Five particles on a line with contact forces, of masses 4, 4, 1, 1 and 1

In the 1D continuum (ħ = 1), five particles with masses 4, 4, 1, 1 and 1 have
H = p₁²/8 + p₂²/8 + p₃²/2 + p₄²/2 + p₅²/2 − δ(x₁₃) − δ(x₁₄) − 2δ(x₁₅) − δ(x₂₃) − δ(x₂₄) − 2δ(x₂₅) − 2δ(x₃₅) − 2δ(x₄₅).
E is the bottom of the spectrum at zero total momentum, with no exchange symmetry imposed. Here xᵢⱼ = xᵢ − xⱼ.

Final and intermediate bounds are rounded outwards (lower ones down, upper ones up). Percentage gaps come from the printed bounds.

1. Pairs. If the momentum k is conjugate to a separation x, the lowest level of ak² − gδ(x) is −g²/(4a). A sum of such terms is at least the sum of their minima, and repulsions can be dropped. If each particle splits its kinetic energy equally among its attractive pairs, they get a = 5/24, 5/24, 1/6, 5/24, 5/24, 1/6, 7/24, 7/24, and E ≥ −(4/(5/24) + 2·4/(1/6) + 2·4/(7/24))/4 = −828/35 ≥ −23.66.

2. Local energy. The kinks of ψ = exp(−0.2(4|x₁₃| + 4|x₁₄| + 8|x₁₅| + 4|x₂₃| + 4|x₂₄| + 8|x₂₅| + 5|x₃₅| + 5|x₄₅|)) cancel every δ. With the particles in a given order, ψ decays along each gap at a rate that sums the coefficients across it. Let Q = Σ (change of rate at a particle)²/(its mass). With rates in units of 0.2, Hψ/ψ = −0.02Q. Up to symmetry, with relative multiplicities marked ×, the orders are
12345 (×2): rates 16, 32, 29, 26; Q = 16²/4 + 16²/4 + 3² + 3² + 26² = 822
12354 (×2): rates 16, 32, 29, 13; Q = 16²/4 + 16²/4 + 3² + 16² + 13² = 562
12534 (×2): rates 16, 32, 26, 13; Q = 16²/4 + 16²/4 + 6² + 13² + 13² = 502
13245 (×2): rates 16, 21, 29, 26; Q = 16²/4 + 5² + 8²/4 + 3² + 26² = 790
13254 (×2): rates 16, 21, 29, 13; Q = 16²/4 + 5² + 8²/4 + 16² + 13² = 530
13425 (×2): rates 16, 21, 26, 26; Q = 16²/4 + 5² + 5² + 26² = 790
13452 (×2): rates 16, 21, 26, 16; Q = 16²/4 + 5² + 5² + 10² + 16²/4 = 278
13524 (×2): rates 16, 21, 21, 13; Q = 16²/4 + 5² + 8²/4 + 13² = 274
13542: rates 16, 21, 21, 16; Q = 16²/4 + 5² + 5² + 16²/4 = 178
15234 (×2): rates 16, 26, 26, 13; Q = 16²/4 + 10² + 13² + 13² = 502
15324 (×2): rates 16, 26, 21, 13; Q = 16²/4 + 10² + 5² + 8²/4 + 13² = 374
31245 (×2): rates 13, 21, 29, 26; Q = 13² + 8²/4 + 8²/4 + 3² + 26² = 886
31254 (×2): rates 13, 21, 29, 13; Q = 13² + 8²/4 + 8²/4 + 16² + 13² = 626
31425 (×2): rates 13, 21, 26, 26; Q = 13² + 8²/4 + 5² + 26² = 886
31524: rates 13, 21, 21, 13; Q = 13² + 8²/4 + 8²/4 + 13² = 370
34125 (×2): rates 13, 26, 26, 26; Q = 13² + 13² + 26² = 1014
By Barta's inequality the worst order, 34125, gives E ≥ −0.02·1014 = −20.28.

3. The same ψ as a trial state. An order's weight is its relative multiplicity (1 unless marked) over the product of its rates:
Σ weights = 2/386048 + 2/193024 + 2/173056 + 2/253344 + 2/126672 + 2/227136 + 2/139776 + 2/91728 + 1/112896 + 2/140608 + 2/113568 + 2/205842 + 2/102921 + 2/184548 + 1/74529 + 2/228488 ≤ 0.00019855,
Σ weights·Q = 1644/386048 + 1124/193024 + 1004/173056 + 1580/253344 + 1060/126672 + 1580/227136 + 556/139776 + 548/91728 + 178/112896 + 1004/140608 + 748/113568 + 1772/205842 + 1252/102921 + 1772/184548 + 370/74529 + 2028/228488 ≥ 0.10691,
so E ≤ −0.02·0.10691/0.00019855 ≤ −10.76.

Result: −20.28 ≤ E ≤ −10.76. Relative to the trial state's total binding, 10.76, the gaps are 120% (equal shares) and 88.5% (local energy). Orders equivalent to 34125 hold 4.4% of ψ², and those equivalent to 13524, with the largest weight, hold 11.0%.

The same argument bounds each pair of fragments. Their largest Q add up to one of these values, each shown for one split:
2345 and 1: 9² + 9² + 18² = 486
1245 and 3: 13² + 4²/4 + 4²/4 + 21² = 618
1234 and 5: 8²/4 + 8²/4 + 8² + 8² = 160
345 and 12: 5² + 5² + 10² = 150
245 and 13: 9² + 4²/4 + 13² + 4²/4 + 4² = 274
234 and 15: 8²/4 + 4² + 4² + 8²/4 + 8² = 128
125 and 34: 8²/4 + 8²/4 + 16² = 288
124 and 35: 4²/4 + 4²/4 + 8² + 5² + 5² = 122
So the break-up threshold is at least −0.02·618 = −12.36, which is too low for −10.76 to prove binding.